Classical spins with Kitaev terms on the triangular lattice, with J₁, K₁ and J₃

The infinite triangular lattice consists of the integer points (x, y), with metric R² = x² + xy + y². Each site has a classical unit vector S in three dimensions, and each pair of class 1 has the energy J₁ S·S′ + K₁ S_γS′_γ and each pair of class 3 has the energy J₃ S·S′. For the separation (x, y) from S to S′, n is the shortest integer vector along (x + y, −x, −y), and γ is the axis on which n vanishes.

class | R² | example | pairs per site
1 | 1 | (0,0) to (1,0) | 3
3 | 4 | (0,0) to (2,0) | 3

Bound the ground-state energy per site, E₀, for (J₁, K₁, J₃) = (2, 2, 1), (1, −5, −1), (−1, 6, 1) and (−3, −3, 2).

Decimal bounds are rounded outwards (lower ones down, upper ones up). Gaps come from the printed bounds.

The Luttinger–Tisza method relaxes |S| = 1 on every site to ⟨|S|²⟩ = 1 on average. The energy is then a quadratic form in Fourier modes, so E₀ ≥ min λ(k), where λ is the lowest eigenvalue of Λ = ½ Σ M e^(ik·r), summed over the separations r, with M the matrix of a bond S·MS′. Here k·r = ux + vy. The nonzero upper entries are
Λ(x,x) = J₁(cos u + cos(u−v) + cos v) + K₁ cos(u−v) + J₃(cos 2u + cos(2u−2v) + cos 2v)
Λ(y,y) = J₁(cos u + cos(u−v) + cos v) + K₁ cos v + J₃(cos 2u + cos(2u−2v) + cos 2v)
Λ(z,z) = J₁(cos u + cos(u−v) + cos v) + K₁ cos u + J₃(cos 2u + cos(2u−2v) + cos 2v)

Symmetric points of the zone, with some exact eigenvalues, are:
k₁ = (0°, 0°): 3J₁ + K₁ + 3J₃ (×3)
k₂ = (180°, 0°): 3J₃ − J₁ − K₁ (×2), K₁ + 3J₃ − J₁
k₃ = (−120°, 120°): (−3J₁ − K₁ − 3J₃)/2 (×3)

For (2, 2, 1), the largest singular value of M is 4 in class 1 and 1 in class 3, so term by term E₀ ≥ −3·4 − 3·1 = −15.
In floating point, λ = 11, −1, −11/2 at the symmetric points. The least found is −5.7907, at k = (−109.9°, 109.9°). A grid of N steps along each reciprocal period misses at most B(2π/N)²/8, where B sums bounds on Λ's second derivatives in those phases. With B = 28, the grids N = 8, 64, 8192 (refined only where needed, in interval arithmetic) have the least λ = −5.2426, −5.7815, −5.7907, and so prove E₀ ≥ −7.5, −5.816, −5.7908. The eigenvector there is linearly polarized.
Noncoplanar spins, optimized in the 26-site cell with periods (1,1), (13,−13) (directions not listed), have energies per site, coupling by coupling, of (−2.96251, −1.19730, −1.43807) and E ≤ −5.5978. So −5.7908 ≤ E₀ ≤ −5.5978. Relative to the size of the upper bound, the gaps were 168% (terms) and 3.4% (Luttinger–Tisza).

For (1, −5, −1), the largest singular value of M is 4 in class 1 and 1 in class 3, so term by term E₀ ≥ −3·4 − 3·1 = −15.
Here λ = −5, −9, 5/2 at the symmetric points. The least found is −9, at k₂. With B = 26, the grids N = 8, 64, 8192 each have the least λ = −9, and so prove E₀ ≥ −11.1, −9.032, −9.0001.
Collinear spins with periods (1,0), (−1,2), pointing along [0,0,1] at (0,0); [0,0,−1] at (0,1), have energies (−1, −5, −3) and E = −9. So −9.0001 ≤ E₀ ≤ −9. The gaps were 67% (terms) and 0.0011% (Luttinger–Tisza, all from the grid and rounding).

For (−1, 6, 1), the largest singular value of M is 5 in class 1 and 1 in class 3, so term by term E₀ ≥ −3·5 − 3·1 = −18.
Here λ = 6, −2, −3 at the symmetric points. The least found is −6.1612, at k = (162°, 81°). With B = 28, the grids N = 8, 64, 8192 have the least λ = −6, −6.1510, −6.1612, and so prove E₀ ≥ −8.2, −6.185, −6.1613. The eigenvector there is linearly polarized.
Noncoplanar spins, optimized in the 24-site cell with periods (4,0), (−3,6) (directions not listed), have energies (0.9766, −5.9802, −0.9997) and E ≤ −6.0033. So −6.1613 ≤ E₀ ≤ −6.0033. The gaps were 200% (terms) and 2.6% (Luttinger–Tisza).

For (−3, −3, 2), the largest singular value of M is 6 in class 1 and 2 in class 3, so term by term E₀ ≥ −3·6 − 3·2 = −24.
Here λ = −6, 6, 3 at the symmetric points. The least found is −73/8, at k = (68°, 0°). With B = 50, the grids N = 8, 64, 8192 have the least λ = −8.3640, −9.1245, −9.1250, and so prove E₀ ≥ −12.3, −9.185, −9.1251. The eigenvector there is linearly polarized.
Noncoplanar spins, optimized in the 31-site cell with periods (6,−1), (1,5) (directions not listed), have energies (−5.3431, −2.7582, −0.6158) and E ≤ −8.7171. So −9.1251 ≤ E₀ ≤ −8.7171. The gaps were 175% (terms) and 4.7% (Luttinger–Tisza).